Rotating before bounding: the XYZ model on an open chain of four sites

Each site has a spin ½ with Pauli matrices X, Y, Z, and a string is a product of these. Enclose the lowest eigenvalue E₀ of
  (a) H = −X₁X₂ − X₂X₃ − X₃X₄ − 3Y₁Y₂ − 3Y₂Y₃ − 3Y₃Y₄ + Z₁Z₂ + 4Z₂Z₃ + Z₃Z₄
  (b) H = −4X₁X₂ − X₂X₃ − 4X₃X₄ − Y₁Y₂ − 2Y₂Y₃ − Y₃Y₄ + Z₁Z₂ + 3Z₂Z₃ + Z₃Z₄

Bounds, including intermediate ones, are rounded outwards (lower ones down, upper ones up). Percentages come from the rounded numbers as printed.

(a) A sum Σ aP of mutually anticommuting strings squares to Σ a², so it is at least −√(Σ a²). Splitting the terms into such groups,
  −3Y₁Y₂ − X₂X₃ ≥ −√(9 + 1) = −√10
  4Z₂Z₃ − 3Y₃Y₄ ≥ −√(16 + 9) = −5
  −3Y₂Y₃ − X₃X₄ ≥ −√(9 + 1) = −√10
  −X₁X₂ + Z₁Z₂ + Z₃Z₄ ≥ −3 (term by term)
and E₀ ≥ −8 − 2√10 ≥ −14.3246.

A unitary U = exp(iθG/2) keeps the spectrum but changes this bound, so G and θ can be chosen to improve it. A string P that anticommutes with G becomes U†PU = cP + i·sPG, where c = cos θ and s = sin θ. G = Y₁X₂Z₃ with c = 0.6, s = 0.8 sends
  −X₁X₂ → −0.6X₁X₂ + 0.8Z₁Z₃, −X₂X₃ → −0.6X₂X₃ − 0.8Y₁Y₃, −X₃X₄ → −0.6X₃X₄ − 0.8Y₁X₂Y₃X₄, −3Y₁Y₂ → −1.8Y₁Y₂ − 2.4Z₂Z₃, −3Y₃Y₄ → −1.8Y₃Y₄ + 2.4Y₁X₂X₃Y₄, 4Z₂Z₃ → 2.4Z₂Z₃ − 3.2Y₁Y₂
and gives H′ = −0.6X₁X₂ + 0.8Z₁Z₃ − 0.6X₂X₃ − 0.8Y₁Y₃ − 0.6X₃X₄ − 0.8Y₁X₂Y₃X₄ − 5Y₁Y₂ − 3Y₂Y₃ − 1.8Y₃Y₄ + 2.4Y₁X₂X₃Y₄ + Z₁Z₂ + Z₃Z₄.
G = Z₁X₂Y₃ with c = 0.96, s = 0.28 sends
  −0.6X₁X₂ → −0.576X₁X₂ − 0.168Y₁Y₃, 0.8Z₁Z₃ → 0.768Z₁Z₃ + 0.224X₂X₃, −0.6X₂X₃ → −0.576X₂X₃ + 0.168Z₁Z₃, −0.8Y₁Y₃ → −0.768Y₁Y₃ + 0.224X₁X₂, −0.6X₃X₄ → −0.576X₃X₄ + 0.168Z₁X₂Z₃X₄, −0.8Y₁X₂Y₃X₄ → −0.768Y₁X₂Y₃X₄ + 0.224X₁X₄, −3Y₂Y₃ → −2.88Y₂Y₃ − 0.84Z₁Z₂, Z₁Z₂ → 0.96Z₁Z₂ − 0.28Y₂Y₃, Z₃Z₄ → 0.96Z₃Z₄ + 0.28Z₁X₂X₃Z₄
and gives H″ = −0.352X₁X₂ − 0.936Y₁Y₃ + 0.936Z₁Z₃ − 0.352X₂X₃ − 0.576X₃X₄ + 0.168Z₁X₂Z₃X₄ − 0.768Y₁X₂Y₃X₄ + 0.224X₁X₄ − 5Y₁Y₂ − 3.16Y₂Y₃ + 0.12Z₁Z₂ − 1.8Y₃Y₄ + 2.4Y₁X₂X₃Y₄ + 0.96Z₃Z₄ + 0.28Z₁X₂X₃Z₄.

Grouping again,
  −0.352X₁X₂ + 0.28Z₁X₂X₃Z₄ ≥ −0.45
  0.12Z₁Z₂ + 0.168Z₁X₂Z₃X₄ ≥ −0.207
  −5Y₁Y₂ + 2.4Y₁X₂X₃Y₄ ≥ −5.547
  −0.352X₂X₃ − 0.768Y₁X₂Y₃X₄ − 1.8Y₃Y₄ ≥ −1.989
  0.936Z₁Z₃ − 3.16Y₂Y₃ − 0.576X₃X₄ ≥ −3.346
  −0.936Y₁Y₃ + 0.224X₁X₄ + 0.96Z₃Z₄ ≥ −1.36
so E₀ ≥ −12.899.

For an upper bound, use the rotated H and take the state with Y₁Y₂ = Y₂Y₃ = Y₃Y₄ = 1, Z₁X₂X₃Z₄ = −1. Only products of the fixed strings have nonzero means, so ⟨X₁X₂⟩ = ⟨Z₁Z₃⟩ = ⟨X₂X₃⟩ = ⟨X₃X₄⟩ = ⟨Y₁X₂Y₃X₄⟩ = ⟨X₁X₄⟩ = ⟨Z₁Z₂⟩ = ⟨Y₁X₂X₃Y₄⟩ = ⟨Z₃Z₄⟩ = 0, ⟨Y₁Y₃⟩ = 1, ⟨Z₁X₂Z₃X₄⟩ = −1. This gives ⟨H″⟩ = −0.936 + 0.168·(−1) − 5 − 3.16 − 1.8 + 0.28·(−1) = −11.344.

Hence −12.899 ≤ E₀ ≤ −11.344, a gap of 14% of the trial energy's depth below the spectrum's mean (at 0). Numerically (uncertified) E₀ ≈ −12.4040, so the upper bound has 68% of the slack.

(b) Grouping the terms,
  −4X₁X₂ + 3Z₂Z₃ ≥ −√(16 + 9) = −5
  −X₂X₃ − Y₃Y₄ ≥ −√(1 + 1) = −√2
  −2Y₂Y₃ − 4X₃X₄ ≥ −√(4 + 16) = −2√5
  Z₁Z₂ − Y₁Y₂ + Z₃Z₄ ≥ −3 (term by term)
and E₀ ≥ −8 − √2 − 2√5 ≥ −13.8864.

G = Y₁X₂Z₃ with c = 0.96, s = −0.28 sends
  −4X₁X₂ → −3.84X₁X₂ − 1.12Z₁Z₃, −X₂X₃ → −0.96X₂X₃ + 0.28Y₁Y₃, −4X₃X₄ → −3.84X₃X₄ + 1.12Y₁X₂Y₃X₄, −Y₁Y₂ → −0.96Y₁Y₂ + 0.28Z₂Z₃, −Y₃Y₄ → −0.96Y₃Y₄ − 0.28Y₁X₂X₃Y₄, 3Z₂Z₃ → 2.88Z₂Z₃ + 0.84Y₁Y₂
and gives H′ = −3.84X₁X₂ − 1.12Z₁Z₃ − 0.96X₂X₃ + 0.28Y₁Y₃ − 3.84X₃X₄ + 1.12Y₁X₂Y₃X₄ − 0.12Y₁Y₂ + 3.16Z₂Z₃ − 2Y₂Y₃ − 0.96Y₃Y₄ − 0.28Y₁X₂X₃Y₄ + Z₁Z₂ + Z₃Z₄.

Grouping again,
  −3.84X₁X₂ − 1.12Z₁Z₃ − 2Y₂Y₃ ≥ −4.473
  Z₁Z₂ ≥ −1
  −0.12Y₁Y₂ − 0.28Y₁X₂X₃Y₄ ≥ −0.305
  −0.96X₂X₃ + 1.12Y₁X₂Y₃X₄ − 0.96Y₃Y₄ ≥ −1.76
  3.16Z₂Z₃ + 0.28Y₁Y₃ − 3.84X₃X₄ ≥ −4.981
  Z₃Z₄ ≥ −1
so E₀ ≥ −13.519.

For an upper bound, use the original H and start from the state with X₁X₂ = X₃X₄ = Y₃Y₄ = 1, Z₁Z₂ = −1. Apply U in turn for
  G = Z₂X₃Y₄, c₁ = 24/25, s₁ = 7/25
  G = Z₁Y₂X₃, c₂ = 12/13, s₂ = 5/13
  G = X₁Z₂Y₃, c₃ = 40/41, s₃ = −9/41
Only products of the fixed strings have nonzero means in the starting state, so ⟨X₁X₂⟩ = ⟨X₃X₄⟩ = c₁c₃ + s₁s₂s₃ = 2433/2665, ⟨X₂X₃⟩ = s₂ = 5/13, ⟨Y₁Y₂⟩ = ⟨Y₃Y₄⟩ = c₁c₂ = 288/325, ⟨Y₂Y₃⟩ = s₁s₂c₃ − c₁s₃ = 4208/13325, ⟨Z₁Z₂⟩ = ⟨Z₃Z₄⟩ = −c₂c₃ = −480/533, ⟨Z₂Z₃⟩ = −s₁c₃ + c₁s₂s₃ = −944/2665. This gives ⟨H⟩ = −4·(2433/2665) − 5/13 − 4·(2433/2665) − 288/325 − 2·(4208/13325) − 288/325 − 480/533 + 3·(−944/2665) − 480/533 ≤ −12.9558.

Hence −13.519 ≤ E₀ ≤ −12.9558, a gap of 4.3% of the trial energy's depth below the spectrum's mean (at 0). Numerically E₀ ≈ −12.9585, so the lower bound has over 99% of the slack.